Bound states of a tree with eight attractive vertices and one lead

The wires are AB, CD, CE, CF, EG, GH, HI, HK of length 1; BC, IJ of length 2. A half-infinite lead starts at E. A continuous ψ has the energy ∫ψ′² + Σαψ(vertex)², with α = −3/2 at A, G, I, J and K; α = −1/2 at B, E and F; α = 0 at C, D and H. Count the levels λ = −κ² below the continuum, and bound them.

Bounds on λ and κ are rounded outwards (lower ones down, upper ones up), and for the supersolution κ coth κℓ is rounded down and κ/sinh κℓ up. Percentages and factors come from the printed bounds, and are rounded up.

For given vertex values, named after the vertices, the least energy is approached with ψ linear on the wires and nearly constant on the leads:

−A²/2 + B² + 7C²/2 + D² + 3E²/2 + F²/2 + G²/2 + 3H² − J² − K²/2 − 2AB − BC − 2CD − 2CE − 2CF − 2EG − 2GH − 2HI − 2HK − IJ
= −(1/2)(A + 2B)² + 3(B − C/6)² + (D − C)² + (1/2)(F − 2C)² + (5/12)(C − 12E/5)² − (9/10)(E + 10G/9)² + (29/18)(G − 18H/29)² − (J + I/2)² + (1/4)(I − 4H)² − (47/29)(H + 29K/47)² + (11/94)K².

With four negative squares, there are exactly four negative levels.

Cutting every wire at its midpoint lowers all levels, and forcing ψ = 0 at a vertex's neighbours raises the lowest. Either way, each attractive vertex is left at the centre of a star, whose κ solves one equation.

vertex | cut star | pinned star
A, K | κ[tanh(κ/2)] = 3/2, κ ≤ 1.981 | κ[coth(κ)] = 3/2, κ ≥ 1.28
B | κ[tanh(κ/2) + tanh(κ)] = 1/2, κ ≤ 0.602 | unbound: Σ1/ℓ = 3/2 ≥ 1/2
E | κ[1 + 2 tanh(κ/2)] = 1/2, κ ≤ 0.367 | unbound: Σ1/ℓ = 2 ≥ 1/2
F | κ[tanh(κ/2)] = 1/2, κ ≤ 1.044 | unbound: Σ1/ℓ = 1 ≥ 1/2
G | κ[2 tanh(κ/2)] = 3/2, κ ≤ 1.307 | unbound: Σ1/ℓ = 2 ≥ 3/2
I | κ[tanh(κ/2) + tanh(κ)] = 3/2, κ ≤ 1.133 | unbound: Σ1/ℓ = 3/2 ≥ 3/2
J | κ[tanh(κ)] = 3/2, κ ≤ 1.622 | κ[coth(2κ)] = 3/2, κ ≥ 1.49

So −3.93 ≤ λ₁ ≤ −2.22.

For given vertex values, the least energy plus κ²∫ψ² is a quadratic form. Its matrix Q has the diagonal α + κ×(leads) + Σκ coth κℓ and the off-diagonals −κ/sinh κℓ. At κ = 1.53, (κ coth κℓ, κ/sinh κℓ) is (1.680, 0.696) for ℓ = 1; (1.536, 0.144) for ℓ = 2. Rounded down and applied to (58, 15, 1, 1, 1, 1, 1, 1, 1, 4, 4), Q gives

A: 0.180×58 − 0.696×15 = 0
B: 2.716×15 − 0.696×58 − 0.144×1 = 0.228
C: 6.576×1 − 0.144×15 − 0.696×(1 + 1 + 1) = 2.328
D: 1.680×1 − 0.696×1 = 0.984
E: 4.390×1 − 0.696×(1 + 1) = 2.998
F: 1.180×1 − 0.696×1 = 0.484
G: 1.860×1 − 0.696×(1 + 1) = 0.468
H: 5.040×1 − 0.696×(1 + 1 + 4) = 0.864
I: 1.716×1 − 0.696×1 − 0.144×4 = 0.444
J: 0.036×4 − 0.144×1 = 0
K: 0.180×4 − 0.696×1 = 0.024

Such a positive vector with no negative row (a supersolution) makes Q positive semidefinite, so λ₁ ≥ −2.3409. In general Q has one negative pivot for each level below −κ². Take the pivots from A to K.

At κ = 1.528 they are 0.179, 0.0085, 4.13, 1.56, 4.26, 1.05, 1.74, 4.76, 1.61, 0.022, 0.067, and at 1.527 the negative one is B's −0.0075, so −2.3348 ≤ λ₁ ≤ −2.3317.
At κ = 1.509 they are 0.164, −0.319, 6.58, 1.59, 4.26, 1.08, 1.71, 4.70, 1.58, 0.0023, 0.011, and at 1.508 the negative ones are B's −0.34 and K's −0.022, so −2.2771 ≤ λ₂ ≤ −2.2740.
At κ = 1.452 they are 0.120, −1.72, 6.34, 1.54, 4.11, 1.03, 1.61, 4.54, 1.47, −0.057, 0.00032, and at 1.451 the negative ones are B's −1.7, J's −0.058 and K's −0.00068, so −2.1084 ≤ λ₃ ≤ −2.1054.
At κ = 0.586 they are −0.388, 3.62, 4.00, 0.889, 2.03, 0.294, 0.227, −0.602, 1.81, −0.879, 0.00048, and at 0.585 the negative ones are A's −0.39, H's −0.64, J's −0.88 and K's −0.0060, so −0.3434 ≤ λ₄ ≤ −0.3422.

Against those upper bounds, κ² of the deepest cut stars overstates the binding energies by at most 69%, 73%, 25% and a factor of 5.0, and the supersolution, with κ set just above the numerical ground state's, overstates the first by at most 0.40%.

With R the inverse of the zero-energy form's matrix, changing one α by −1/Rᵥᵥ makes that form singular, and a level passes through zero.

vertex | α | Rᵥᵥ | the count becomes
A | −3/2 | 2/11 | 5 for α < −7
B | −1/2 | 6/11 | 5 for α < −7/3
C | 0 | 84/11 | 5 for α < −11/84 ≈ −0.131
D | 0 | 95/11 | 5 for α < −11/95 ≈ −0.116
E | −1/2 | 10/11 | 5 for α < −8/5
F | −1/2 | 358/11 | 5 for α < −95/179 ≈ −0.531
G | −3/2 | 18/11 | 5 for α < −19/9 ≈ −2.11
H | 0 | 29/11 | 5 for α < −11/29 ≈ −0.379
I | −3/2 | 508/11 | 5 for α < −773/508 ≈ −1.52
J | −3/2 | 116/11 | 5 for α < −185/116 ≈ −1.59
K | −3/2 | 94/11 | 5 for α < −76/47 ≈ −1.62